Ground state of 20 particles with the inverse-cube repulsion 1/r³ on a sphere under gravity

20 identical classical particles lie on the sphere ρ² + z² = 1, each with the energy U = 5(1 + z) (ρ is the distance from the z axis). Each of the 190 pairs adds v = 1/r³, with r the straight-line distance. Enclose the lowest energy E₀ over all configurations.

Bounds are rounded outwards (lower ones down, upper ones up). Gaps come from the printed bounds, and shares of the gap are rounded so that they add up.

The tangent in r² at r = 1.45 gives v ≥ 0.82004 − 0.23402r² (rounded outwards). All points lie in a ball of squared radius 1, so Σ_pairs r² ≤ 400, while U ≥ 0, and E₀ ≥ 62.

The best of 600 numerical descents (point group C3v), with its particles grouped by place on the meridian, and with distances and energies from the unrounded positions:
particles | ρ | z | azimuths φ (°) | nearest r | ΣU | Σv within
1 | 0 | 1 | – | 0.881 | 10.00 | 0
3 | 0.791 | 0.612 | 95 215 335 | 0.847 | 24.18 | 1.17
3 | 0.901 | 0.434 | 35 155 275 | 0.801 | 21.51 | 0.79
6 | 0.993 | −0.118 | 0 70 120 190 240 310 | 0.764 | 26.47 | 8.77
6 | 0.67 to 0.78 | −0.74 to −0.62 | 35 95 155 215 275 335 | 0.72 to 0.74 | 9.56 | 18.68
1 | 0 | −1 | – | 0.721 | 0 | 0
Pairs between rows add 106.56. The total, verified and rounded up, gives E₀ ≤ 227.7.

Let K(x, x′) = Σ_m K_m(s, s′) cos m(φ − φ′), s being the place on the meridian. If each K_m is a positive semidefinite form in a few functions of s, then Σ_ij K, with i = j included, is a sum of squares. Subtracting it and sharing the one-body terms among the pairs gives E₀ ≥ 190 min [v − 2K(x, x′) + W(x) + W(x′)] with W = [U − K(x, x)]/19. With functions adapted to the trial configuration above, a semidefinite program picks K at sampled positions, and the minimum is then bounded rigorously on small cells that cover all positions. Its dual, the relaxed optimum, is a pair distribution that no configuration need have. The table gives its (uncertified) particle count and mean z in zones cut midway between the rows above. Gaps are relative to 20a|v′(a)| = 135, with a = 0.764 the median nearest distance.
functions for m = 0, 1, … | relaxed optimum | lower bound | gap | seconds
5 2 2 | 0.08 at 0.96, 2.17 at 0.71, 0.51 at 0.35, 9.14 at −0.06, 7.1 at −0.76, 1 at −0.95 | 171.6 | 42% | 7.2
6 3 3 2 1 | 0.3 at 0.93, 2.2 at 0.8, 4.65 at 0.33, 5.13 at −0.29, 7.39 at −0.7, 0.33 at −0.96 | 202.3 | 19% | 8.6
8 6 4 4 3 2 1 | 0.7 at 0.95, 3.21 at 0.68, 2.46 at 0.34, 5.54 at −0.08, 7.52 at −0.67, 0.57 at −0.96 | 222.3 | 4.0% | 8.8
11 9 7 6 5 5 4 3 1 1 | 0.77 at 0.95, 3.03 at 0.71, 3.25 at 0.35, 5.9 at −0.12, 6.35 at −0.67, 0.7 at −0.97 | 225.9 | 1.3% | 12
13 12 11 10 9 8 7 6 5 4 3 2 1 | 0.77 at 0.94, 3.12 at 0.7, 3.08 at 0.35, 5.88 at −0.11, 6.34 at −0.67, 0.81 at −0.97 | 226.0 | 1.3% | 15

A harmonic costs nothing on a thin ring where its own sum vanishes. On the trial's first row of 6, the unrounded angles give Σ_ij cos m(φ − φ′) = 0, 0, 2.64, 0, 0, 26.21, 0, 0, 19.35, 0, 0, 7.49 for m = 1 to 12. Of the best kernel's gap of 1.7 (with shares from unrounded values), 33% is the trial's Σ_ij K, led by m = 6 (12%), m = 0 (11%) and m = 3 (9%). Passing from sampled positions to whole cells loses 14%, and the rest is pairs above the minimum.

The number n of particles with z > cos(5π/32) ≈ 0.882 is 1 in the trial and 0.88 in the best kernel's relaxed optimum. Adding up the table's zones by their means would give 0.77, but the cut runs through a zone. Once n is fixed, pairs with two, one or no particles there can have separate minima. For n = 1 a new kernel gives 19 × 1.1896 + 171 × 1.189 ≥ 225.9. One more kernel is made for n = 0 and one for n = 2 to 20 together (26 s in all), and each n takes the best bound from any kernel, the earlier ones included:
n | E, at least
0 to 2 | 226.0
3 | 226.1
4 | 226.2
5 | 226.4
6 | 226.6
7 | 226.8
8 | 227.1
9 | 227.3
10 | 227.6
11 to 20 | 227.9
Bounds above 227.7 rule out all but n = 0 to 10 for a ground state. In all, 226.0 ≤ E₀ ≤ 227.7, a gap of 1.3% against the tangent's 123%.